A ground-state bootstrap for a spin-½ chain with XXZ, YZY and X terms

Each site n ∈ ℤ has a spin ½, with Pauli matrices Xₙ, Yₙ, Zₙ, and

H = Σₙ [XₙXₙ₊₁Zₙ₊₂ + 2 YₙZₙ₊₁Yₙ₊₂ − 0.5 Xₙ].

Without a trial state, bound ⟨Xₙ⟩ and the energy per site, e, in every translation-invariant ground state.

Bounds are rounded outwards (lower ones down, upper ones up). Widths and percentages come from the printed bounds.

A ground state is stationary and no local operator A can lower its energy, so ⟨[H, A]⟩ = 0 and ⟨A†[H, A]⟩ ≥ 0. Here

[H, Xₙ] = 2i(Xₙ₋₂Xₙ₋₁Yₙ − 2Yₙ₋₂Zₙ₋₁Zₙ + 2Yₙ₋₁YₙYₙ₊₁ − 2ZₙZₙ₊₁Yₙ₊₂),
[H, Yₙ] = 2i(−0.5Zₙ − Xₙ₋₂Xₙ₋₁Xₙ + Xₙ₋₁ZₙZₙ₊₁ − 2Yₙ₋₁XₙYₙ₊₁ + ZₙXₙ₊₁Zₙ₊₂),
[H, Zₙ] = 2i(0.5Yₙ + 2Yₙ₋₂Zₙ₋₁Xₙ − Xₙ₋₁YₙZₙ₊₁ + 2XₙZₙ₊₁Yₙ₊₂ − YₙXₙ₊₁Zₙ₊₂).

A semidefinite program over locally translation-invariant density matrices on four spins gives only ⟨Xₙ⟩ ≥ −1. Each line adds one equation, or the real part of one inequality, rescaled and with its strings translated to the origin. It was picked for its gain and brevity, from up to 12 violated ones tried at that step. Its value at the previous optimum and the program's new bound follow. Any last steps that gained almost nothing are left out.
- A = Y₁Y₂ + iY₁Z₂ + 2iZ₁Y₂: ⟨10X₁ − 3X₁X₂ + 2X₁Z₂ − 9X₁X₂Z₃ − 14Y₁Z₂Y₃ − 4X₁X₃Z₄ + 4X₁X₂X₃Z₄ + 2X₁X₂Z₃X₄⟩ ≥ 3 (was −13.00), and now ⟨Xₙ⟩ ≥ −0.785.
- A = Y₁: ⟨Z₁ + 2X₁X₂X₃ − 2X₁Z₂Z₃ + 4Y₁X₂Y₃ − 2Z₁X₂Z₃⟩ = 0 (was −2.11), and now ⟨Xₙ⟩ ≥ −0.743.
- A = Z₁Y₂: ⟨Y₁Y₂ − Z₁Z₂ + 4Y₁Z₂X₃Y₄ + 2Z₁Z₂X₃Z₄⟩ = 0 (was 0.47), and now ⟨Xₙ⟩ ≥ −0.737.

Starting afresh from ⟨Xₙ⟩ ≤ 1:
- A = Y₁X₂: ⟨4Y₁Y₂ − Z₁X₂ + 2Z₁Z₃ − 2X₁X₂X₃X₄ − 4Y₁Z₂Z₃Y₄⟩ = 0 (was −2.00), and now ⟨Xₙ⟩ ≤ 0.939.
- A = Y₁: ⟨Z₁ + 2X₁X₂X₃ − 2X₁Z₂Z₃ + 4Y₁X₂Y₃ − 2Z₁X₂Z₃⟩ = 0 (was 1.45), and now ⟨Xₙ⟩ ≤ 0.907.
- A = Y₂ + 2iX₁X₂ − iZ₁X₂: ⟨3X₁ − Z₁ + 2X₁X₂X₃ + 12X₁X₂Z₃ − 2X₁Z₂Z₃ − 4Y₁X₂Y₃ + 2Y₁Y₂Z₃ + 24Y₁Z₂Y₃ + 2Z₁X₂Z₃⟩ ≤ 0 (was 4.32), and now ⟨Xₙ⟩ ≤ 0.894.
- A = Z₁Y₂: ⟨Y₁Y₂ − Z₁Z₂ + 4Y₁Z₂X₃Y₄ + 2Z₁Z₂X₃Z₄⟩ = 0 (was −0.23), and now ⟨Xₙ⟩ ≤ 0.892.

Starting afresh from e ≤ 2.164:
- A = Z₁Z₂: ⟨X₁ − 2X₁X₂Z₃ − 8Y₁Z₂Y₃⟩ ≥ 0 (was −7.98), and now e ≤ 0.453.
- A = Y₁Y₂ + 2iY₁Z₂: ⟨5X₁ − 2X₁X₂ + 4X₁Z₂ − 14X₁X₂Z₃ − 12Y₁Z₂Y₃ + 4X₁X₂Z₃X₄⟩ ≥ 2 (was −13.10), and now e ≤ 0.140.
- A = 2Y₁Y₂ − iY₁Z₂ + iZ₁Y₂: ⟨2X₁ − 2X₁Z₂ − 6X₁X₂Z₃ − 10Y₁Z₂Y₃ + X₁X₃Z₄ + 2X₁X₂X₃Z₄ − 2X₁X₂Z₃X₄⟩ ≥ 0 (was −3.75), and now e ≤ 0.052.

The state may be averaged over complex conjugation and over the Pauli strings that commute with H, which settles many equations. With the remaining ones that fit the window (for single strings A within it), and the inequalities of all A on k adjacent spins, the bounds are as follows. Widths are those of e, relative to the estimate |e| ≈ 2.08345 from the trial state below.

spins | k | equations | ⟨Xₙ⟩ | e | width / |e| | time
3 | 1 | 1 | −0.912 to 0.953 | −2.281 to 0.209 | 120% | 0.06 s
4 | 2 | 5 | −0.674 to 0.886 | −2.164 to −0.203 | 94% | 0.2 s
5 | 3 | 22 | −0.051 to 0.485 | −2.1006 to −1.147 | 46% | 2 s
6 | 3 | 92 | −0.005 to 0.375 | −2.091 to −1.301 | 38% | 26 s

A matrix-product state of bond dimension 32 has ⟨Xₙ⟩ = 0.0881 and proves e ≤ −2.08345. On five spins:

conditions | ⟨Xₙ⟩
equations only | −0.689 to 0.689
equations, k = 1 | −0.601 to 0.689
equations, k = 2 | −0.504 to 0.688
equations, k = 3 | −0.051 to 0.485
e ≤ −2.08345 only | 0.003 to 0.208
equations, k = 3, e ≤ −2.08345 | 0.060 to 0.150

The interval from commutators, of width 0.536, is 2.6 times wider than the one from the trial energy, of width 0.205. On five spins positivity alone gives e ≥ −2.1053, and commutators raise that to −2.1006, closing about 22% of its gap to −2.08345. Without a trial state, the best bounds are −0.005 ≤ ⟨Xₙ⟩ ≤ 0.375 and −2.091 ≤ e ≤ −1.301. They come from the first table's row for six spins. The programs' certificates are not printed.